Is there a gap in a four-state chain with the moves 02 ↔ 20, 03 ↔ 22, 21 ↔ 30 and 23 ↔ 32?

Each site of an infinite chain has the states |0⟩, |1⟩, |2⟩, |3⟩, and H = Σhᵢ, where hᵢ acts on 2 consecutive sites as P₁ + P₂ + P₃ + P₄ + P₅, with orthogonal projectors on
P₁: |02⟩ + |20⟩
P₂: 2|03⟩ + |22⟩
P₃: |21⟩ − |30⟩
P₄: 2|23⟩ − |32⟩
P₅: the span of |10⟩, |12⟩
Bound Δ, the infimum of the positive spectrum over all finite defects and domain walls between zero-energy states.

Lower bounds on the levels εₘ are rounded down.

The moves conserve the count N(1) + N(2) + 2N(3). Up to period 3, the repeating patterns on which no term acts are 0, 1, 3, 13, 113 and 133.

On 3 sites, h₁+h₂ splits the strings on which it acts into connected classes. Those with the lowest nonzero levels are:
003 021 022 030 201 202 220: [[8,0,4,0,0,0,0], [0,10,0,−5,5,0,0], [4,0,7,0,0,5,0], [0,−5,0,13,0,0,4], [0,5,0,0,5,0,0], [0,0,5,0,0,10,5], [0,0,0,4,0,5,7]]/10, characteristic polynomial x(400x⁶ − 2400x⁵ + 5560x⁴ − 6240x³ + 3465x² − 850x + 64), eigenvalues 0, 0.129, 0.424, 0.900, 1.10, …
023 032 203 222: [[13,−4,5,0], [−4,10,0,4], [5,0,13,4], [0,4,4,4]]/10, characteristic polynomial 125x⁴ − 500x³ + 625x² − 250x + 18, eigenvalues 0.0914, 0.582, 1.42, 1.91
031 212 221 230 302 320: [[8,0,4,0,0,0], [0,15,0,0,−5,0], [4,0,7,−5,0,0], [0,0,−5,13,0,−4], [0,−5,0,0,10,5], [0,0,0,−4,5,7]]/10, characteristic polynomial (2x² − 4x + 1)(100x⁴ − 400x³ + 515x² − 230x + 16), eigenvalues 0.0845, (2 − √2)/2, 0.891, 1.11, …
121 130 (and 1 more with this spectrum): [[3,−1], [−1,1]]/2, characteristic polynomial 2x² − 4x + 1, eigenvalues (2 − √2)/2, (2 + √2)/2
123 132: [[9,−2], [−2,1]]/5, characteristic polynomial 5x² − 10x + 1, eigenvalues (5 − 2√5)/5, (5 + 2√5)/5

Lower bounds. Let εₘ be the least nonzero level of m consecutive terms with open ends. Terms more than 1 apart commute, so their products are ≥ 0, and ‖h‖ ≤ 1. Squaring the block and adding its translates, as Knabe did, then gives Δ ≥ (mεₘ − 1)/(m − 1), which no length below makes positive. A semidefinite program also looks for a γ for which H² − γH splits into positive m-term pieces and positive distant products, so Δ ≥ γ.
m | largest matrix | εₘ ≥ | in the class of | unknowns in the program | γ | seconds
2 | 7 | 0.0845 | 031 | 6 | fails (≈ −0.80) | 0.05
3 | 24 | 0.00736 | 0003 | 100 | fails (≈ −0.086) | 0.2
4 | 83 | 0.00460 | 12333 | – | not run | 0.1
5 | 291 | 0.00111 | 123333 | – | not run | 0.5

Upper bounds. H maps a finite defect in such patterns only to other shapes and positions of it, and any positive level among these is at least Δ (z is the Bloch phase per step, tried at ±1). A search of hundreds of defects for low levels gave these examples:
- …111 000… cannot move. On it H = 1.
- …333 2 333… only hops, in steps of 1. On it 5H = 5 − 2z − 2z⁻¹. At z = 1 this is 1/5.
- …000 2 000… only hops, in steps of 1. On it 2H = 2 + z + z⁻¹. Its rank is 0 at z = −1 but 1 at z = 1. So a band rises continuously from zero, as about 0.50 times the squared change in wave number.

Hence Δ = 0, and no block of any length could give a positive bound.